# A lower bound from separate bonds, with squares for the couplings between them: two C–H σ bonds of methylcyclopropane

Methylcyclopropane (C₄H₈, SMILES CC1CC1, with its heavy atoms numbered from the left). Bond lengths in Å: C4–H11, C4–H12 1.08. We keep 4 electrons in 4 atom-centred combinations of RHF/6-31G orbitals, and freeze the other 28. They are 1 = sp(C4→H12), 2 = s(H12), 3 = sp(C4→H11), 4 = s(H11). Only the Coulomb integrals (pp|qq) and the larger exchange integrals (pq|pq) are kept, and the mean field of the others is included in h.

H = Σ h_pq E_pq + ½ Σ (pq|rs) (E_pq E_rs − δ_qr E_ps), where E_pq = a†_p↑ a_q↑ + a†_p↓ a_q↓. It is defined by these rounded integrals, in units of 10 millihartree, with h_pq = h_qp and (pq|rs) = (qp|rs) = (rs|pq). Any others are zero.
h11 = −198, h22 = −148, h33 = −198, h44 = −148, h12 = −42, h13 = −6, h14 = −4, h23 = −4, h24 = −8, h34 = −42
(11|11) = 81, (11|22) = 50, (11|33) = 65, (11|44) = 38, (22|22) = 82, (22|33) = 38, (22|44) = 26, (33|33) = 81, (33|44) = 50, (44|44) = 82
(13|13) = 7

Proved bounds are rounded outwards, the gaps between them come from the printed numbers, and a number after “at most” is rounded up. Means, estimates and other approximate numbers below are rounded one at a time, so a list of them can miss its exact total in the last digit, and one that shows as zero may just be small. The bounds and gains that are used to compare choices come from unrounded coefficients, so a proof with rounded ones can differ from them. Choices that are combined are tuned again together, so their gains do not simply add.

The aim is to bound the lowest energy E of 4 electrons from below, while solving nothing larger than two orbitals. Write E12 for E_pq with p = 1 and q = 2, n1 = E11, T12 = E12 + E21, d1 = n1 (n1 − 1)/2 for double occupation, and |X|² = X†X.

An exchange integral K = (pq|pq) contributes −½ K n_p n_q − 2K S_p·S_q + K P_pq to H, where S_p is the spin in orbital p and P_pq = (E_pq² + E_qp²)/2 moves a pair. Between fragments, count its first term as part of the Coulomb repulsion.

## Choosing the fragments

Keep together pairs of orbitals that form bonds in the Hartree–Fock state, and give each fragment the number of electrons that it has there, rounded:
A: orbitals 1 and 2, joined by h12 = −42, with two electrons
B: orbitals 3 and 4, joined by h34 = −42, with two electrons
Solving each bond in the mean field of the rest gives occupations near m = (1.1, 0.9, 1.1, 0.9). The potential that these put on each orbital from the other fragments is (101.85, 65.2, 101.85, 65.2). Measure each fragment's excess of electrons Q, and each bond's dipole D, from them:
QA = n1 + n2 − 2, QB = n3 + n4 − 2
DA = (n1 − n2)/2 − 0.1, DB = (n3 − n4)/2 − 0.1

Then, with the mean field's double counting as the constant,
H = −170.715 + HA + HB + W − 6 T13 − 4 T14 − 4 T23 − 8 T24 − 14 S1·S3 + 7 P13
HA = −96.15 n1 − 82.8 n2 + 81 d1 + 82 d2 + 50 n1 n2 − 42 T12
HB = −96.15 n3 − 82.8 n4 + 81 d3 + 82 d4 + 50 n3 n4 − 42 T34
W = 40.875 QA QB + 17.75 QA DB + 17.75 QB DA + 11.5 DA DB

## A trial state

Each bond's lowest singlet comes from a 3 × 3 matrix. With the electrons created in the order of their orbitals, up before down, the fragments' states are close to
φA = 48|20⟩ + 50|↑↓⟩ − 50|↓↑⟩ + 36|02⟩, with ⟨HA⟩ ≈ −199.43 and ⟨DA²⟩ ≈ 0.41
φB = 48|20⟩ + 50|↑↓⟩ − 50|↓↑⟩ + 36|02⟩, with ⟨HB⟩ ≈ −199.43 and ⟨DB²⟩ ≈ 0.41
From the unrounded means, their product Φ has an energy of about −569.58. Mixing in a little of what the couplings do to it, in amounts that are tuned numerically with the whole of H, gives
ψ = (1 − 0.05 DA DB + 0.02 E23 + 0.02 E24 + 0.02 E41 + 0.02 E42) Φ
and summing exactly over its determinants shows that E ≤ −569.76.

## A first bound

Each T lies between −2 and 2, so the hops between fragments contribute at least −44. Each P_pq − 2 S_p·S_q is at least −1, as its two parts act on different occupations, so the exchange contributes at least −7. W has only cross terms, and since 2xy ≥ −x² − y², it becomes a sum of squares once enough of each Q² and D² is added. What is added is subtracted from that fragment's Hamiltonian. The amounts are tuned numerically. A Q² costs nothing so long as the fragment still prefers its own number of electrons, but a D² costs its mean value, so the tuning keeps those small.

Completing squares exactly, with the last Q eliminated, confirms that
W + 51 QA² + 51 QB² + 8.4 DA² + 8.4 DB² ≥ 0.
Subtract from each fragment's Hamiltonian all the terms that were added for it to complete squares, and also μQ, with μ = 1, which changes nothing as the Q add up to zero. Its lowest levels with each number of electrons, rounded down, are then these.

| fragment | 0 | 1 | 2 | 3 | 4 |
| --- | --- | --- | --- | --- | --- |
| A | −202.09 | −184.07 | −202.94 | −183.59 | −200.99 |
| B | −202.09 | −184.07 | −202.94 | −183.59 | −200.99 |

Adding the lowest of each gives E ≥ −170.715 − 44 − 7 − 202.94 − 202.94 = −627.595.

The lower bound is at most 57.84 below the upper bound. Evaluating each nonnegative part in ψ shows where that slack lies.

| part | slack |
| --- | --- |
| the bound on the hops | 43.74 |
| the bound on the exchange | 7.01 |
| the quadratic form | 6.73 |
| fragment A, above its lowest level | 0.18 |
| fragment B, above its lowest level | 0.18 |

## What to improve

The couplings lower the energy from Φ to ψ by only about 0.18, as they act at second order, while this bound pays for them at first order. The cure is to use squares whose large part gives zero on Φ.

For the hops, it may help to use each bond's bonding and antibonding orbitals, which are nearly full and nearly empty unless the bond is stretched. Name them after the bond, with a star for antibonding. Before normalizing, simple ones are
A = (1, 1) and A* = (1, −1) on orbitals 1 and 2, with ⟨nA*⟩ ≈ 0.02 in φA
B = (1, 1) and B* = (1, −1) on orbitals 3 and 4, with ⟨nB*⟩ ≈ 0.02 in φB
Between the normalized orbitals, the hops are
−11 T(A, B) + T(A, B*) + T(A*, B) − 3 T(A*, B*)

With the best coefficients, better squares would gain this much (computed, not proved).

| better squares for | gain |
| --- | --- |
| the hops as they stand | 21.68 |
| the hops in terms of bonding and antibonding orbitals | 42.55 |
| the exchange | 5.58 |
| the dipoles | 6.66 |

Combined with the exchange and the dipoles, the two ways of treating the hops would gain about 37.91 and 55.74 in all, when tuned together. Treat the hops in terms of bonding and antibonding orbitals, the exchange and the dipoles.

Besides rounding, two things can make a proof fall short: its tuning leaves safety margins, and it doesn't split a coupling between two fragments if either unrounded part would be under a fifth of it.

## Squares for the hops that Pauli's principle blocks

A hop τ T between two nearly full orbitals p and q can hardly act. Summing over spin, |α a_p† − τ a_q†|²/α = τ T_pq + α (2 − n_p) + (τ²/α)(2 − n_q), in which both new terms nearly vanish on Φ. Between two nearly empty orbitals, use |α a_p + τ a_q|²/α in the same way. With α tuned, and rounding up,
−11 T(A, B) + 11(2 − nA) + 11(2 − nB) ≥ 0
−3 T(A*, B*) + 2.96 nA* + 3.05 nB* ≥ 0

## Squares for the charge transfer

Let [Q > 0] and [Q < 0] project on too many and too few electrons in the fragment of orbital p. Removing an electron from p either starts from Q > 0 or ends at Q < 0, so, summing over spin,
|α a_p [Q > 0] + τ a_q|²/α + |α′ a_p† [Q < 0] − τ a_q†|²/α′ = τ T_pq + α n_p [Q > 0] + (τ²/α) n_q + α′ (2 − n_p) [Q < 0] + (τ²/α′)(2 − n_q).
The terms with α and α′ act only on ionized fragments, whose levels have room to come down. A hop's coefficient can be split into a part τ for each of its ends, to use the room in both fragments. With tuned values, and rounding up,
0.5 T(A, B*) + 1.2 nA [QA > 0] + 0.21 nB* + 10(2 − nA) [QA < 0] + 0.03(2 − nB*) ≥ 0
0.5 T(A, B*) + 10 nB* [QB > 0] + 0.03 nA + 1.3(2 − nB*) [QB < 0] + 0.2(2 − nA) ≥ 0
0.5 T(A*, B) + 9 nA* [QA > 0] + 0.03 nB + 1.6(2 − nA*) [QA < 0] + 0.16(2 − nB) ≥ 0
0.5 T(A*, B) + 1.3 nB [QB > 0] + 0.2 nA* + 8.9(2 − nB) [QB < 0] + 0.03(2 − nA*) ≥ 0

## Squares for the exchange

The spin S_p of one orbital in a bond turns the bond's singlet into its triplet. So does the anti-Hermitian spin current S_pq − S_qp, where S_pq = ½ a_p† σ a_q with σ the Pauli matrices. A combination Y of the two annihilates the singlet if, apart from its sign, the current's coefficient is the covalent amplitude divided by the sum of the ionic ones. Rounding that gives
Y1 = S1 − 0.6(S12 − S21)
Y3 = S3 − 0.6(S34 − S43)

For a spin S_r in another fragment, summing over components, |α Y_p + ½ τ S_r|²/α = τ S_p·S_r + α |Y_p|² + (τ²/4α) S_r², and α can grow until an excited level of p's fragment comes down to its ground state. With tuned values, and rounding up,
−7 S1·S3 + 31|Y1|² + 0.4 S3² ≥ 0
−7 S1·S3 + 30|Y3|² + 0.41 S1² ≥ 0

Removing a pair from orbital p, with b_p = a_p↓ a_p↑, either starts from Q > 0 in its fragment or ends at Q < −1. With brackets for the projectors on these, and e_p = 1 − n_p + d_p for an empty orbital, the squares |α b_p [Q > 0] + τ b_q|²/α + |α′ b_p† [Q < −1] + τ b_q†|²/α′ give, after rounding up,
4 P13 + 31 d1 [QA > 0] + 0.52 d3 + 48 e1 [QA < −1] + 0.34 e3 ≥ 0
3 P13 + 25 d3 [QB > 0] + 0.36 d1 + 39 e3 [QB < −1] + 0.24 e1 ≥ 0

## Squares for the dispersion

Give half of each product of two dipoles to each of its bonds. The terms of W with a dipole are then Σ D V, where the fields are
VA = 17.75 QB + 5.75 DB
VB = 17.75 QA + 5.75 DA
D doesn't vanish on a bond's state φ, but the anti-Hermitian current E_pq − E_qp excites φ in nearly the same way. So R = D + y (E_pq − E_qp) nearly annihilates it, when y minimizes the length of Rφ:
RA = DA − 0.41(E12 − E21), with ⟨|RA|²⟩ ≈ 0.001 in φA
RB = DB − 0.41(E34 − E43), with ⟨|RB|²⟩ ≈ 0.001 in φB
The current drops out of the cross term of the square w |R + V/2w|² = w |R|² + D V + V²/4w, because it commutes with V. That replaces D V by −V²/4w, a polarization energy, and subtracts w |R|² from the bond's Hamiltonian. So w can grow until that brings one of the bond's other levels down to φ. Tuning all the coefficients together gives w = 28.2 for A and w = 28.4 for B. What is left of W is its terms with two Q, which we call W′.

## The improved bound

Completing squares exactly, with the last Q eliminated, confirms that
W′ − VA²/112.8 − VB²/113.6 + 27.1 QA² + 30.1 QB² + 0.5 DA² + 0.5 DB² ≥ 0.
Subtract from each fragment's Hamiltonian all the terms that were added for it to complete squares, and also μQ, with μ = 2, which changes nothing as the Q add up to zero. Its lowest levels with each number of electrons, rounded down, are then these.

| fragment | 0 | 1 | 2 | 3 | 4 |
| --- | --- | --- | --- | --- | --- |
| A | −198.59 | −199.19 | −200.56 | −199.61 | −165.73 |
| B | −198.81 | −199.39 | −200.61 | −198.82 | −174.29 |

Adding the lowest of each gives E ≥ −170.715 − 200.56 − 200.61 = −571.885.

The lower bound is at most 2.13 below the upper bound. Evaluating each nonnegative part in ψ shows where that slack lies.

| part | slack |
| --- | --- |
| the squares for T(A, B) | 0.42 |
| the squares for T(A, B*) | 0.07 |
| the squares for T(A*, B) | 0.07 |
| the squares for T(A*, B*) | 0.18 |
| the squares for S1·S3 | 0.39 |
| the squares for P13 | 0.35 |
| the square with RA | 0.07 |
| the square with RB | 0.07 |
| the quadratic form | 0.19 |
| fragment A, above its lowest level | 0.17 |
| fragment B, above its lowest level | 0.16 |
| rounding of the total and of the rows above | −0.01 |

## Result

So, rounding outwards, −571.89 ≤ E ≤ −569.76 is proved for this Hamiltonian. The window is 2.13 wide (about 21 millihartree). Diagonalizing in floating point gives E ≈ −569.89, which isn't part of the proof.

# The same method for two C–H σ bonds of methylcyclopropane with its C4–H11 and C4–H12 bonds stretched to 1.50 Å

Methylcyclopropane (C₄H₈, SMILES CC1CC1, with its heavy atoms numbered from the left), with its C4–H11 and C4–H12 bonds stretched from 1.08 to 1.50 Å. We keep 4 electrons in 4 atom-centred combinations of RHF/6-31G orbitals, and freeze the other 28. They are 1 = sp(C4→H12), 2 = s(H12), 3 = sp(C4→H11), 4 = s(H11). Only the Coulomb integrals (pp|qq) and the larger exchange integrals (pq|pq) are kept, and the mean field of the others is included in h.

H = Σ h_pq E_pq + ½ Σ (pq|rs) (E_pq E_rs − δ_qr E_ps), where E_pq = a†_p↑ a_q↑ + a†_p↓ a_q↓. It is defined by these rounded integrals, in units of 10 millihartree, with h_pq = h_qp and (pq|rs) = (qp|rs) = (rs|pq). Any others are zero.
h11 = −175, h22 = −134, h33 = −174, h44 = −134, h12 = −23, h13 = −8, h14 = −1, h23 = −1, h24 = −3, h34 = −23
(11|11) = 74, (11|22) = 40, (11|33) = 58, (11|44) = 30, (22|22) = 72, (22|33) = 30, (22|44) = 20, (33|33) = 73, (33|44) = 40, (44|44) = 72
(13|13) = 5

The aim is to bound the lowest energy E of 4 electrons from below, while solving nothing larger than two orbitals.

## Choosing the fragments

Keep together pairs of orbitals that form bonds in the Hartree–Fock state, and give each fragment the number of electrons that it has there, rounded:
A: orbitals 1 and 2, joined by h12 = −23, with two electrons
B: orbitals 3 and 4, joined by h34 = −23, with two electrons
Solving each bond in the mean field of the rest gives occupations near m = (1, 1, 1, 1). The potential that these put on each orbital from the other fragments is (85.5, 50, 85.5, 50). Measure each fragment's excess of electrons Q, and each bond's dipole D, from them:
QA = n1 + n2 − 2, QB = n3 + n4 − 2
DA = (n1 − n2)/2, DB = (n3 − n4)/2

Then, with the mean field's double counting as the constant,
H = −135.5 + HA + HB + W − 8 T13 − T14 − T23 − 3 T24 − 10 S1·S3 + 5 P13
HA = −89.5 n1 − 84 n2 + 74 d1 + 72 d2 + 40 n1 n2 − 23 T12
HB = −88.5 n3 − 84 n4 + 73 d3 + 72 d4 + 40 n3 n4 − 23 T34
W = 33.875 QA QB + 17.75 QA DB + 17.75 QB DA + 15.5 DA DB

## A trial state

Each bond's lowest singlet comes from a 3 × 3 matrix. With the electrons created in the order of their orbitals, up before down, the fragments' states are close to
φA = 37|20⟩ + 50|↑↓⟩ − 50|↓↑⟩ + 33|02⟩, with ⟨HA⟩ ≈ −165.97 and ⟨DA²⟩ ≈ 0.33
φB = 37|20⟩ + 50|↑↓⟩ − 50|↓↑⟩ + 34|02⟩, with ⟨HB⟩ ≈ −165.11 and ⟨DB²⟩ ≈ 0.34
From the unrounded means, their product Φ has an energy of about −466.56. Mixing in a little of what the couplings do to it, in amounts that are tuned numerically with the whole of H, gives
ψ = (1 − 0.1 DA DB + 0.08 E13 + 0.03 E14 + 0.03 E24 + 0.08 E31 + 0.03 E32 + 0.02 E42) Φ
and summing exactly over its determinants shows that E ≤ −467.24.

## A first bound

Each T lies between −2 and 2, so the hops between fragments contribute at least −26. Each P_pq − 2 S_p·S_q is at least −1, as its two parts act on different occupations, so the exchange contributes at least −5.

Completing squares exactly, with the last Q eliminated, confirms that
W + 37 QA² + 36.9 QB² + 11.8 DA² + 11.7 DB² ≥ 0.
Subtract from each fragment's Hamiltonian all the terms that were added for it to complete squares, and also μQ, with μ = −10, which changes nothing as the Q add up to zero. Its lowest levels with each number of electrons, rounded down, are then these.

| fragment | 0 | 1 | 2 | 3 | 4 |
| --- | --- | --- | --- | --- | --- |
| A | −168.00 | −159.87 | −170.25 | −160.27 | −169.00 |
| B | −167.60 | −159.19 | −169.37 | −159.15 | −167.60 |

Adding the lowest of each gives E ≥ −135.5 − 26 − 5 − 170.25 − 169.37 = −506.12.

The lower bound is at most 38.88 below the upper bound.

| part | slack |
| --- | --- |
| the bound on the hops | 25.09 |
| the bound on the exchange | 5.02 |
| the quadratic form | 7.73 |
| fragment A, above its lowest level | 0.55 |
| fragment B, above its lowest level | 0.49 |

## What to improve

The couplings lower the energy from Φ to ψ by only about 0.68, as they act at second order, while this bound pays for them at first order.

For the hops, it may help to use each bond's bonding and antibonding orbitals, which are nearly full and nearly empty unless the bond is stretched. Before normalizing, simple ones are
A = (1, 1) and A* = (1, −1) on orbitals 1 and 2, with ⟨nA*⟩ ≈ 0.06 in φA
B = (1, 1) and B* = (1, −1) on orbitals 3 and 4, with ⟨nB*⟩ ≈ 0.06 in φB
Between the normalized orbitals, the hops are
−6.5 T(A, B) − 2.5 T(A, B*) − 2.5 T(A*, B) − 4.5 T(A*, B*)

With the best coefficients, better squares would gain this much (computed, not proved).

| better squares for | gain |
| --- | --- |
| the hops as they stand | 10.58 |
| the hops in terms of bonding and antibonding orbitals | 21.89 |
| the exchange | 3.36 |
| the dipoles | 7.67 |

Combined with the exchange and the dipoles, the two ways of treating the hops would gain about 24.58 and 33.03 in all, when tuned together. Treat the hops in terms of bonding and antibonding orbitals, the exchange and the dipoles.

## Squares for the hops that Pauli's principle blocks

With α tuned, and rounding up,
−6.5 T(A, B) + 6.48(2 − nA) + 6.53(2 − nB) ≥ 0
−4.5 T(A*, B*) + 4.42 nA* + 4.59 nB* ≥ 0

## Squares for the charge transfer

With tuned values, and rounding up,
−T(A, B*) + 1.6 nA [QA > 0] + 0.63 nB* + 6.1(2 − nA) [QA < 0] + 0.17(2 − nB*) ≥ 0
−1.5 T(A, B*) + 9.3 nB* [QB > 0] + 0.25 nA + 2.4(2 − nB*) [QB < 0] + 0.94(2 − nA) ≥ 0
−1.5 T(A*, B) + 8.9 nA* [QA > 0] + 0.26 nB + 2.6(2 − nA*) [QA < 0] + 0.87(2 − nB) ≥ 0
−T(A*, B) + 1.7 nB [QB > 0] + 0.59 nA* + 5.9(2 − nB) [QB < 0] + 0.17(2 − nA*) ≥ 0

## Squares for the exchange

The spin S_p of one orbital in a bond turns the bond's singlet into its triplet. So does the anti-Hermitian spin current S_pq − S_qp, where S_pq = ½ a_p† σ a_q with σ the Pauli matrices. A combination Y of the two annihilates the singlet if, apart from its sign, the current's coefficient is the covalent amplitude divided by the sum of the ionic ones. Rounding that gives
Y1 = S1 − 0.71(S12 − S21)
Y3 = S3 − 0.7(S34 − S43)

With tuned values, and rounding up,
−5 S1·S3 + 7.6|Y1|² + 0.83 S3² ≥ 0
−5 S1·S3 + 7.5|Y3|² + 0.84 S1² ≥ 0

Removing a pair from orbital p, with b_p = a_p↓ a_p↑, either starts from Q > 0 in its fragment or ends at Q < −1. With brackets for the projectors on these, and e_p = 1 − n_p + d_p for an empty orbital, the squares |α b_p [Q > 0] + τ b_q|²/α + |α′ b_p† [Q < −1] + τ b_q†|²/α′ give
3 P13 + 6.8 d1 [QA > 0] + 1.33 d3 + 21 e1 [QA < −1] + 0.43 e3 ≥ 0
2 P13 + 4.7 d3 [QB > 0] + 0.86 d1 + 18 e3 [QB < −1] + 0.23 e1 ≥ 0

## Squares for the dispersion

The terms of W with a dipole are then Σ D V, where the fields are
VA = 17.75 QB + 7.75 DB
VB = 17.75 QA + 7.75 DA
D doesn't vanish on a bond's state φ, but the anti-Hermitian current E_pq − E_qp excites φ in nearly the same way. So R = D + y (E_pq − E_qp) nearly annihilates it, when y minimizes the length of Rφ:
RA = DA − 0.35(E12 − E21), with ⟨|RA|²⟩ ≈ 0.002 in φA
RB = DB − 0.35(E34 − E43), with ⟨|RB|²⟩ ≈ 0.001 in φB
Tuning all the coefficients together gives w = 21.1 for A and w = 21.6 for B.

## The improved bound

Completing squares exactly, with the last Q eliminated, confirms that
W′ − VA²/84.4 − VB²/86.4 + 23.1 QA² + 23.8 QB² + 1.7 DA² + 1.7 DB² ≥ 0.
Subtract from each fragment's Hamiltonian all the terms that were added for it to complete squares, and also μQ, with μ = −10, which changes nothing as the Q add up to zero. Its lowest levels with each number of electrons, rounded down, are then these.

| fragment | 0 | 1 | 2 | 3 | 4 |
| --- | --- | --- | --- | --- | --- |
| A | −166.21 | −168.30 | −169.22 | −169.02 | −152.58 |
| B | −165.37 | −167.49 | −168.46 | −168.22 | −154.19 |

Adding the lowest of each gives E ≥ −135.5 − 169.22 − 168.46 = −473.18.

The lower bound is at most 5.94 below the upper bound.

| part | slack |
| --- | --- |
| the squares for T(A, B) | 0.76 |
| the squares for T(A, B*) | 0.58 |
| the squares for T(A*, B) | 0.64 |
| the squares for T(A*, B*) | 0.52 |
| the squares for S1·S3 | 0.85 |
| the squares for P13 | 0.55 |
| the square with RA | 0.16 |
| the square with RB | 0.13 |
| the quadratic form | 0.69 |
| fragment A, above its lowest level | 0.52 |
| fragment B, above its lowest level | 0.53 |
| rounding of the total and of the rows above | 0.01 |

## Result

So −473.18 ≤ E ≤ −467.24 is proved for this Hamiltonian. The window is 5.94 wide (about 59 millihartree). Diagonalizing in floating point gives E ≈ −467.34, which isn't part of the proof.